Delsarte–Yudin bounds for 86 particles on the sphere S⁷ with the Yukawa repulsion exp(−4r)/r

N = 86 classical particles lie on the unit sphere in ℝ⁸, and r is the chord between two. The energy E sums exp(−4r)/r over all 3655 pairs, and E₀ is its minimum.

Bounds are rounded outwards (lower ones down, upper ones up). Gaps come from the printed bounds, and shares of the gap are rounded so that they add up.

Write exp(−4r)/r as f(t), with t = x·y = 1 − r²/2. The zonal polynomials of S⁷ are P₁ = t, P₂ = (8t² − 1)/7, P₃ = (10t³ − 3t)/7, P₄ = (40t⁴ − 20t² + 1)/21, P₅ = (56t⁵ − 40t³ + 5t)/21, P₆ = (896t⁶ − 840t⁴ + 180t² − 5)/231, … By the addition theorem, each structure factor S_k = 1 + (1/43) Σ_pairs P_k(t) is a sum of squares. For h = Σ c_k P_k,
E = 3698 c₀ − 43 h(1) + Σ_pairs (f − h) + 43 Σ_(k≥1) c_k S_k,
so E₀ ≥ 3698 c₀ − 43 h(1) if h ≤ f and c₁, c₂, … ≥ 0.

Where should h touch f? The uniform moments are ⟨t^j⟩ = 0, 1/8, 0, 3/80, 0, 1/64, … If S₁ to S_m vanished, a particle's 85 partners would have Σ t^j = 86⟨t^j⟩ − 1 = −1, 39/4, −1, 89/40, −1, 11/32, … up to j = m. Rule m, the Gauss or Radau quadrature for these sums, puts w partners at each root t of a polynomial. As f's derivatives are nonnegative, its Hermite interpolant there is an h ≤ f. Each has c_k ≥ 0, and proves E₀ ≥ 43 Σ w f. The last column is the rule's own 1 + Σ w P_(m+1)(t), which no real configuration can make negative. All entries are calculated from the unrounded t and w.
m | polynomial | t (w) | f(t) | lower bound | S_(m+1)
1 | 85t + 1 | −0.012 (85) | 0.002376 | 8.68 | −11
2 | (t + 1)(48t − 5) | −1 (8.92), 0.104 (76.08) | 0.0001677, 0.003533 | 11.62 | −11
3 | 44t² + 4t − 5 | −0.386 (38.29), 0.295 (46.71) | 0.0007705, 0.007279 | 15.88 | −2.0
4 | (t + 1)(50t² − 2t − 5) | −1 (1.37), −0.297 (43.87), 0.337 (39.76) | 0.0001677, 0.0009893, 0.008671 | 16.701 | −0.80
5 | 30t³ + 20t² − 5t − 2 | −0.771 (4.26), −0.247 (43.58), 0.351 (37.16) | 0.0002860, 0.001144, 0.009196 | 16.891 | 2.4
At m = 6, the rule has a root outside (−1, 1). Rule 5 has S₇ = 1.9, S₈ = −0.098, S₉ = 0.67, S₁₀ = 1.4, S₁₁ = 1.1.

For an explicit h of degree 5, round the nodes to −0.75, −0.75, −0.25, −0.25, 0.35, 0.35 (doubled where h is tangent). Calculated unrounded and shown to 7 decimals, f's divided differences are
order 0: 0.0003006, 0.0003006, 0.0011332, 0.0011332, 0.0091694, 0.0091694
order 1: 0.0007286, 0.0016652, 0.0033201, 0.0133936, 0.0392218
order 2: 0.0018732, 0.0033098, 0.0167892, 0.0430468
order 3: 0.0028733, 0.012254, 0.0437627
order 4: 0.0085279, 0.0286442
order 5: 0.0182876
h = 0.0003006 + 0.0007286(t + 0.75) + 0.0018732(t + 0.75)² + 0.0028733(t + 0.75)²(t + 0.25) + 0.0085279(t + 0.75)²(t + 0.25)² + 0.0182876(t + 0.75)²(t + 0.25)²(t − 0.35)
= 0.0023796 + 0.0076727t + 0.0166843t² + 0.0322733t³ + 0.0387024t⁴ + 0.0182876t⁵
= 0.0059164 + 0.0196407 P₁ + 0.031531 P₂ + 0.0317351 P₃ + 0.0203188 P₄ + 0.0068578 P₅.
Here f − h = (t + 0.75)²(t + 0.25)²(t − 0.35)² f⁽⁶⁾(ξ)/720 ≥ 0, h(1) = 0.1159998 and E₀ ≥ 16.89.

Rule 5 violates S₈ ≥ 0. Linear programs go further, with h ≤ f proved in interval arithmetic.
degree | k > 5 held at S_k ≈ 0 | nearest shells t (w) with w ≥ 0.01, uncertified | lower bound | next S_k ≤ −0.002 (k ≤ 20) | seconds
8 | 8 | −0.758 (4.33), −0.245 (43.48), 0.351 (37.12) | 16.893 | – | 0.07

The best of 1000 numerical descents has, numerically, 43 kinds of site, with t from −1 to 0.471. Its verified energy gives 16.893 ≤ E₀ ≤ 17.114. Random positions average 27.64, so the correlation energy (the amount that the upper bound saves) is 10.53. Relative to the correlation energy, the gap is 80% at degree 1, 52% at 2, 12% at 3, 3.9% at 4, 2.1% at 5 and 2.1% at 8.

Of the remaining gap of 0.221, Σ (f − h) supplies 81.3% (all shares are uncertified, and from unrounded values). Here the trial's pairs are assigned to the relaxed optimum's nearest shell in t:
r | partners, relaxed | partners, trial | share of gap
1.139 | 37.1 | 40.14 | 64.2%
1.578 | 43.5 | 43.86 | 17.1%
1.875 | 4.33 | 0 | 0%
2.000 | 0.074 | 1 | under 0.1%
The S_k supply 18.7%. Forbidding P_k at degree 8 adds the last column to the relative gap. A 0 means zero within the solvers' tolerance.
k | c_k | relaxed S_k | trial S_k | share of gap | loss
1 | 0.0196 | 0 | 0 | 0% | 139%
2 | 0.0314 | 0 | 0.00021 | 0.1% | 76%
3 | 0.0315 | 0 | 0 | 0% | 45%
4 | 0.0201 | 0 | 0.013 | 5.1% | 9.5%
5 | 0.00658 | 0 | 0 | 0% | 1.8%
6 | 0 | 2.4 | 3.3 | 0% | 0
7 | 0 | 1.9 | 0 | 0% | 0
8 | 0.000441 | 0 | 1.6 | 13.5% | 0.017%

No slack term can exceed the gap, so a ground state has every r ≥ 0.48 (by interval bounds on the last f − h; the trial's least is 1.029) and S₁ ≤ 0.221/(43c₁) ≤ 0.27, or |Σx| ≤ 4.9.